The quadrupole moment Θ_zz of HOSi⁺ from energy bounds alone

HOSi⁺ is linear, in the order H–O–Si along z. It has O–H = 0.97 Å and O–Si = 1.56 Å. Ĥ is the Coulomb Hamiltonian of 10 electrons (12 more are frozen) in 9 orbitals: 5σ² 6σ² 2π⁴ 7σ² of Hartree–Fock (RHF) in cc-pVDZ, and the 4 virtual combinations closest to the STO-3G space. Its rounded integrals define a finite-basis problem, not the continuum one. Energies are in mEh, with totals counted from E(RHF) = −364.124 Eh. The Fock levels are 5σ −1630 (77% on O), 6σ −1075 (62% on O), 2π −812 (90% on O), 7σ −716 (91% on Si), 3π −110 (90% on Si), 8σ 116 (53% on Si) and 9σ 407 (42% on H). Percentages are uncertified weights of orbitals on atoms and, below, of vectors in excitations i → a of the RHF determinant (only the largest are listed).

ψ is the lowest of 1436 ¹A₁ states (in C₂v), and A is the quadrupole moment Θ_zz, ½Σq(3z² − r²) over all charges q, about the centre of nuclear charge (in ea₀²). Operators are projected on these states. Enclose ⟨A⟩ in ψ from the concavity of the lowest energy of Ĥ + λA, using a sharp floor under the second level and these trial states, found anew at each λ in fixed orbitals: configuration interaction truncated by excitation rank. Bounds are rounded outwards. Widths are taken from the printed bounds; other table entries, intermediate steps and diagnostics use unrounded values.

As exceptions, the worked example's bounds on ⟨A⟩, its δ, each λ* and ratios quoted in the text come from the printed numbers. The Ritz bound U is rounded up, and Temple's L down.

Shell by shell, RHF gives 36.318 (nuclei and frozen electrons) − 2×3.081 (5σ) − 2×4.608 (6σ) − 4×2.055 (2π) − 2×4.018 (7σ) ≈ 4.68. A's spectrum lies between A₋ = −25.9 and A₊ = 29.3. With ψ as a trial state, the lowest ¹A₁ level of Ĥ + λ(A − 4.7) obeys E₀(λ) ≤ E₀(0) + λ(⟨A⟩ − 4.7). So ⟨A⟩ is enclosed by a Ritz bound U ≥ E₀(0) and Temple's L = E − σ²/(β − E) ≤ E₀(±λ), where E and σ are a trial state's mean energy and spread. β is the second level (at λ = 0, 88% 2π → 3π) rounded down, and is proved by an untimed Cholesky factorization after lifting the lowest state. λ is in mEh per ea₀².

CISDT (298 functions) has U = −77.2. At λ = 20, L = −96.52 − 79.179²/(263 + 96.52) ≈ −114.0, so ⟨A⟩ ≥ 4.7 + (−114.0 + 77.2)/20 ≈ 2.8. At λ = −20, L = −115.24 − 93.314²/(190 + 115.24) ≈ −143.8, so ⟨A⟩ ≤ 4.7 + (−77.2 + 143.8)/20 ≈ 8.1.
λ | E | σ | β | L | ⟨A⟩
−100 | −705.4 | 206 | −451 | −871.5 | ≤ 12.7
−50 | −266.2 | 111 | 19 | −309.8 | ≤ 9.4
−20 | −115.2 | 93.3 | 190 | −143.8 | ≤ 8.1
−10 | −89.4 | 89.7 | 226 | −115.0 | ≤ 8.5
−5 | −81.6 | 88.0 | 240 | −105.7 | ≤ 10.4
0 | −77.2 | 86.3 | 250 | −100.1 | –
5 | −76.5 | 84.6 | 258 | −97.9 | ≥ 0.5
10 | −79.4 | 82.8 | 263 | −99.5 | ≥ 2.4
20 | −96.5 | 79.2 | 263 | −114.0 | ≥ 2.8
50 | −240.6 | 72.6 | 160 | −253.8 | ≥ 1.1
100 | −803.2 | 142 | −699 | −997.9 | ≥ −4.6

Summed over excited states, the uncertified curvature −E₀″(0) is χ = 2×2.85²/420 (74% 2π → 3π) + 2×4.69²/805 (36% 6σ → 8σ) + 2×2.86²/848 (40% 2π 7σ → 3π 8σ) + 2×1.58²/1000 (57% 2π 7σ → 3π 9σ) + … ≈ 0.144. If the uncertainty δ = U − L(0) = 22.9 and χ stayed constant, ±λ would give a width of 2δ/λ + χλ, which is least, 5.1, at λ* = √(45.8/0.144) ≈ 18. Of the actual 5.3, rounding aside, about 55% comes from curvature, 40% from the errors of L and the rest from the error of U. Upper bounds E cannot replace L: doing so at λ = ±0.2 would claim [5.1943, 5.2230], and miss the true 5.2326.

For each trial space, trying round λ in a range set by λ*, the excitation gap and A's spread, and with the width in units of 0.551, the distance from RHF's 4.682 to the uncertified true 5.233:
trial | dimension | ms each | δ | λ* | best λ tried | lower | upper | width
RHF | 1 | <0.1 | 520 | 85 | ±20 | −25 | A₊ | 99
CISD | 78 | 0.7 | 55 | 28 | ±20 | 1.1 | 10.5 | 17
CISDT | 298 | 6 | 23 | 18 | ±20 | 2.8 | 8.1 | 9.6
CISDTQ | 751 | 61 | 3.0 | 6.5 | ±5 | 4.3 | 6.3 | 3.6
CISDTQ5 | 1163 | 210 | 0.32 | 2.1 | ±2 | 4.93 | 5.54 | 1.1
CISDTQ56 | 1380 | 340 | 0.019 | 0.51 | ±0.5 | 5.15 | 5.31 | 0.29

From CISDT to CISDTQ56, δ shrinks 1200-fold and the width 33-fold. The RHF value, 4.682, is first excluded by CISDTQ5, and CISDTQ56 proves that correlation in this space raises ⟨A⟩ by 0.46 to 0.63 ea₀². ⟨A⟩ is positive, as CISD is the first to prove. Of the uncertified shift, 0.551, changes of occupation (chiefly 6σ −0.022, 2π −0.043, 7σ −0.058, 3π +0.092 and 9σ +0.019) supply 0.089. The other 0.462 is off-diagonal, A_pq times the density matrix, with its largest terms from 2π–3π (4×1.08×0.0617 ≈ 0.27), 7σ–8σ (2×1.44×0.0422 ≈ 0.12) and 7σ–9σ (2×2.71×0.0135 ≈ 0.073).

Varying O–Si, with new orbitals but λ kept near its best value above, CISDTQ56 gives:
O–Si | RHF value | β − U | δ | λ | lower | upper
1.40 Å | 4.1 | 408 | 0.014 | ±0.5 | 4.44 | 4.56
1.56 Å | 4.68 | 330 | 0.019 | ±0.5 | 5.15 | 5.31
1.80 Å | 5.55 | 228 | 0.032 | ±0.5 | 6.30 | 6.54
2.10 Å | 6.62 | 128 | 0.089 | ±1 | 7.94 | 8.41
2.50 Å | 8.08 | 48 | 0.67 | ±2 | 10.6 | 12.1

So ⟨A⟩ rises at each step from 1.40 Å to 2.50 Å.